A ladder of bounds on the lowest ¹Σ⁺, ³Σ⁺ and ³Π levels of LiHe₂H⁶⁺ (line with spacings R, 2R/3 and R, R = 1.25 bohr)

Two electrons move in the continuum around fixed nuclei: Li, He(1), H and He(2) lie on a line in that order, with spacings R, 2R/3 and R, where R = 1.25. In atomic units Ĥ = h₁ + h₂ + 1/r₁₂, with h = −∇²/2 − 3/r_Li − 2/r_He(1) − 1/r_H − 2/r_He(2). Energies omit the nuclear repulsion, 2/0.8333 + 2/1.25 + 6/1.25 + 3/2.0833 + 4/2.0833 + 6/3.3333 ≈ 13.960. The point group is C∞v, of whose rotations about the z axis only multiples of 45° are used to sort the states. In each of the sectors ¹Σ⁺ (totally symmetric), ³Σ⁺ and ³Π (transforming like x), the levels are E₀ ≤ E₁ ≤ …, with each multiplet counted once. Enclose E₀.

Bounds are rounded outwards (lower ones and ρ down, upper ones up). Percentage gaps come from the printed numbers.

The simplest bound unites the centres. With the hydrogen-like g_A = −∇²/2 − 8/r_A, h = (3/8)g_Li + (1/4)g_He(1) + (1/8)g_H + (1/4)g_He(2), so dropping the repulsion and filling each g's shells gives at least −64 for singlets (1s²) and −40 for triplets (1s 2s). The states of h below −1.95 are counted by the eigenvalues above 1 of its Birman–Schwinger kernel. Expanding that in 1540 Sturmians, with a bound on the rest, shows that eigenvalue number 18 is at most 0.968, so there are only 17: 7×σ + 4×π + δ. Gaussian orbitals |i⟩ approximate those, and 5×σ + 3×π + δ more allow for correlation. Bounds on their residuals prove h ≥ Σ eᵢ|i⟩⟨i| − 1.95(1 − P), where P projects on all 30. These are the main ones used below, with their radius about the centre of charge, their mean inverse distance from each kind of centre (which shows where they sit) and their e:

orbital | √⟨r²⟩ | ⟨1/r_Li⟩ | ⟨1/r_He(1)⟩ | ⟨1/r_H⟩ | ⟨1/r_He(2)⟩ | e
1σ | 1.34 | 2.62 | 1.09 | 0.59 | 0.33 | −7.366
2σ | 0.966 | 1.15 | 1.91 | 1.26 | 0.53 | −6.112
3σ | 1.77 | 0.45 | 0.75 | 0.99 | 1.75 | −4.787
1π | 1.47 | 0.76 | 0.88 | 0.69 | 0.41 | −3.736
4σ | 1.6 | 0.69 | 0.93 | 1.18 | 1.06 | −3.483
2π | 1.9 | 0.62 | 0.62 | 0.67 | 0.54 | −2.948
3π | 2.4 | 0.49 | 0.57 | 0.54 | 0.53 | −2.276

¹Σ⁺ has 12·13/2 (σ⊗σ) + 7·8/2 (π⊗π) + 2·3/2 (δ⊗δ) = 109 configurations. ³Σ⁺ has 12·11/2 (σ⊗σ) + 7·6/2 (π⊗π) + 2·1/2 (δ⊗δ) = 88 configurations. ³Π has 12·7 (σ⊗π) + 7·2 (π⊗δ) = 98 configurations. Without repulsion a configuration has its bare energy, the sum of its e. A state with an electron outside P is only known to lie above −7.366 − 1.95 = −9.316, a ceiling on every bound from these orbitals. Bazley's projection restores part of the repulsion: by Cauchy–Schwarz, 1/r₁₂ is at least the operator that is (Q r₁₂ Q)⁻¹ on a set Q of configurations and 0 elsewhere, so that replacement lowers every level.

Alone in Q, a configuration is lifted by 1/⟨r₁₂⟩, which is less than its true ⟨1/r₁₂⟩, while the others stay at their bare energies. The lowest few are:

sector | configuration | bare | ⟨r₁₂⟩ | bare + 1/⟨r₁₂⟩ | ⟨1/r₁₂⟩
¹Σ⁺ | (1σ)² | −7.366 − 7.366 = −14.732 | 0.8756 | −13.59 | 1.61
¹Σ⁺ | 1σ 2σ | −7.366 − 6.112 = −13.478 | 1.201 | −12.65 | 1.26
¹Σ⁺ | (2σ)² | −6.112 − 6.112 = −12.224 | 1.187 | −11.38 | 1.21
¹Σ⁺ | 1σ 3σ | −7.366 − 4.787 = −12.153 | 2.697 | −11.78 | 0.497
³Σ⁺ | 1σ 2σ | −7.366 − 6.112 = −13.478 | 1.581 | −12.85 | 0.719
³Σ⁺ | 1σ 3σ | −7.366 − 4.787 = −12.153 | 2.722 | −11.79 | 0.431
³Σ⁺ | 2σ 3σ | −6.112 − 4.787 = −10.899 | 2.090 | −10.42 | 0.565
³Σ⁺ | 1σ 4σ | −7.366 − 3.483 = −10.849 | 2.185 | −10.39 | 0.606
³Π | 1σ 1π | −7.366 − 3.736 = −11.102 | 1.652 | −10.50 | 0.714
³Π | 1σ 2π | −7.366 − 2.948 = −10.314 | 2.196 | −9.86 | 0.574
³Π | 2σ 1π | −6.112 − 3.736 = −9.848 | 1.636 | −9.24 | 0.718
³Π | 1σ 3π | −7.366 − 2.276 = −9.642 | 2.660 | −9.27 | 0.484

With Q made of all configurations of the lowest orbitals (20 s in all), each sector's first two levels are bounded as follows:

orbitals | size of Q in ¹Σ⁺ | E₀ ≥ | E₁ ≥ | size of Q in ³Σ⁺ | E₀ ≥ | E₁ ≥ | size of Q in ³Π | E₀ ≥ | E₁ ≥
1 | 1 | −13.590 | −13.478 | 0 | −13.478 | −12.153 | 0 | −11.102 | −10.314
2 | 3 | −13.560 | −12.514 | 1 | −12.846 | −12.153 | 0 | −11.102 | −10.314
3 | 6 | −13.556 | −12.490 | 3 | −12.832 | −11.766 | 0 | −11.102 | −10.314
5 | 7 | −13.551 | −12.490 | 3 | −12.832 | −11.766 | 3 | −10.497 | −10.314
7 | 16 | −13.530 | −12.461 | 10 | −12.815 | −11.745 | 5 | −10.491 | −10.314
12 | 25 | −13.519 | −12.449 | 16 | −12.811 | −11.744 | 14 | −10.478 | −9.823
17 | 39 | −13.516 | −12.446 | 27 | −12.810 | −11.743 | 32 | −10.467 | −9.807
22 | 71 | −13.493 | −12.426 | 55 | −12.798 | −11.738 | 55 | −10.461 | −9.796
30 | 109 | −13.450 | −12.367 | 88 | −12.791 | −11.736 | 98 | −10.445 | −9.782

For a normalized ψ of K symmetrized correlated Gaussians, λ = ⟨Ĥ⟩ is an upper bound and r = (Ĥ − λ)ψ is the residual. If λ < ρ ≤ E₁, then (Ĥ − E₀)(Ĥ − ρ) ≥ 0, which gives Temple's E₀ ≥ λ − ‖r‖²/(ρ − λ). Even with half its kinetic energy, h is certified to stay above −14.1. So with T the electrons' kinetic energy and any s > 0, Ĥ + c ≥ (T + s)/2 for c = 28.2 + s/2. Dividing the product by Ĥ + c discounts the residual's short wavelengths, and gives the weighted bound E₀ ≥ λ − μ(ρ + c)/(ρ − λ) for a certified μ ≥ 2⟨r|(T + s)⁻¹|r⟩. Both norms are rounded up far enough to cover the rounding of λ.

¹Σ⁺ has ρ = −12.367, s = 5 and c = 30.7:

K | λ | ‖r‖² | μ | Temple's bound | weighted bound | seconds
4 | −13.114 | 27.3 | 0.429 | −49.7 | −23.643 | 0.2
8 | −13.302 | 19.1 | 0.148 | −33.8 | −16.204 | 0.4
16 | −13.357 | 11.8 | 0.0444 | −25.3 | −14.180 | 0.8
32 | −13.375 | 6.51 | 0.0101 | −19.84 | −13.559 | 1.7
64 | −13.3791 | 2.70 | 0.00147 | −16.05 | −13.4058 | 4.8
128 | −13.37973 | 1.22 | 0.000145 | −14.59 | −13.38236 | 16
256 | −13.379781 | 0.439 | 1.31×10⁻⁵ | −13.814 | −13.380019 | 52

In the last row ρ − λ = 1.012781, so the weighted bound subtracts 1.31×10⁻⁵·18.333/1.012781 ≤ 0.000238.

³Σ⁺ has ρ = −11.736, s = 5 and c = 30.7:

K | λ | ‖r‖² | μ | Temple's bound | weighted bound | seconds
4 | −12.590 | 22.3 | 0.248 | −38.8 | −18.098 | 0.2
8 | −12.702 | 19.3 | 0.120 | −32.7 | −15.058 | 0.5
16 | −12.755 | 11.6 | 0.0431 | −24.2 | −13.558 | 1.1
32 | −12.773 | 5.53 | 0.00946 | −18.11 | −12.946 | 2.1
64 | −12.7769 | 2.66 | 0.00142 | −15.34 | −12.8028 | 4.8
128 | −12.77748 | 1.22 | 0.000164 | −13.95 | −12.78047 | 14
256 | −12.777534 | 0.438 | 1.56×10⁻⁵ | −13.199 | −12.777819 | 50

In the last row ρ − λ = 1.041534, so the weighted bound subtracts 1.56×10⁻⁵·18.964/1.041534 ≤ 0.000285.

³Π has ρ = −9.782, s = 10 and c = 33.2 (its Gaussians also reach ³Φ, which Bazley's bound puts above −9.316):

K | λ | ‖r‖² | μ | Temple's bound | weighted bound | seconds
4 | −10.275 | 14.6 | 0.131 | −39.9 | −16.498 | 0.3
8 | −10.372 | 10.8 | 0.0630 | −28.7 | −12.873 | 0.8
16 | −10.415 | 7.06 | 0.0259 | −21.6 | −11.374 | 1.5
32 | −10.429 | 4.21 | 0.00643 | −16.94 | −10.662 | 3.2
64 | −10.4319 | 2.07 | 0.00123 | −13.62 | −10.4763 | 8.4
128 | −10.43244 | 0.809 | 0.000236 | −11.68 | −10.44094 | 25
256 | −10.43253 | 0.334 | 5.02×10⁻⁵ | −10.946 | −10.43434 | 74

In the last row ρ − λ = 0.65053, so the weighted bound subtracts 5.02×10⁻⁵·23.418/0.65053 ≤ 0.00181.

Here are the lower bounds together. In brackets is each one's gap to the best upper bound, relative to the ionization energy (the ion's ground energy, from a separate trial function, less this level's upper bound: −7.362 + 13.379 = 6.017 for ¹Σ⁺, −7.362 + 12.777 = 5.415 for ³Σ⁺, −7.362 + 10.432 = 3.070 for ³Π).

method | ¹Σ⁺ | ³Σ⁺ | ³Π
united centres | −64 (841%) | −40 (503%) | −40 (963%)
bare | −14.732 (22%) | −13.478 (13%) | −11.102 (22%)
Bazley, one configuration | −13.590 (3.5%) | −12.846 (1.3%) | −10.497 (2.1%)
Bazley, 30 orbitals | −13.450 (1.2%) | −12.791 (0.25%) | −10.445 (0.41%)
Temple | −13.814 (7.2%) | −13.199 (7.8%) | −10.946 (17%)
weighted | −13.380019 (0.0040%) | −12.777819 (0.0053%) | −10.43434 (0.059%)
E₀ ∈ | [−13.380019, −13.379781] | [−12.777819, −12.777534] | [−10.43434, −10.43253]

³Σ⁺ − ¹Σ⁺ is in [0.601962, 0.602485], and the first row whose bound on ³Σ⁺ proves that order is "Bazley, one configuration". ³Π − ¹Σ⁺ is in [2.945441, 2.947489], and the first row whose bound on ³Π proves that order is "bare". Adding 13.96 for the centres puts ¹Σ⁺ above 0.579, at least 7.801 above separated ground-state Li⁺ + He²⁺ + He²⁺ + H⁺ (at most −(3 − 5/16)² ≤ −7.222, by a screened 1s² trial function). Adding 13.96 for the centres puts ³Σ⁺ above 1.182, at least 7.682 above separated ground-state Li²⁺ + He⁺ + He²⁺ + H⁺ (−9/2 − 2 = −6.5). The lowest triplet is ³Σ⁺, as the same methods give ³Π ≥ −10.43434 and at least −9.316 in every other sector. The last trial functions have these means, which are not bounds (Σ runs over the electrons, and equivalent centres are averaged):

state | kinetic energy | r₁₂ | 1/r₁₂ | Σ1/r_Li | Σ1/r_He(1) | Σ1/r_H | Σ1/r_He(2)
¹Σ⁺ | 6.394 | 1.21 | 1.107 | 4.179 | 2.674 | 1.491 | 0.753
³Σ⁺ | 7.115 | 1.70 | 0.669 | 3.699 | 2.855 | 1.918 | 0.919
³Π | 5.453 | 1.90 | 0.616 | 3.274 | 1.896 | 1.307 | 0.789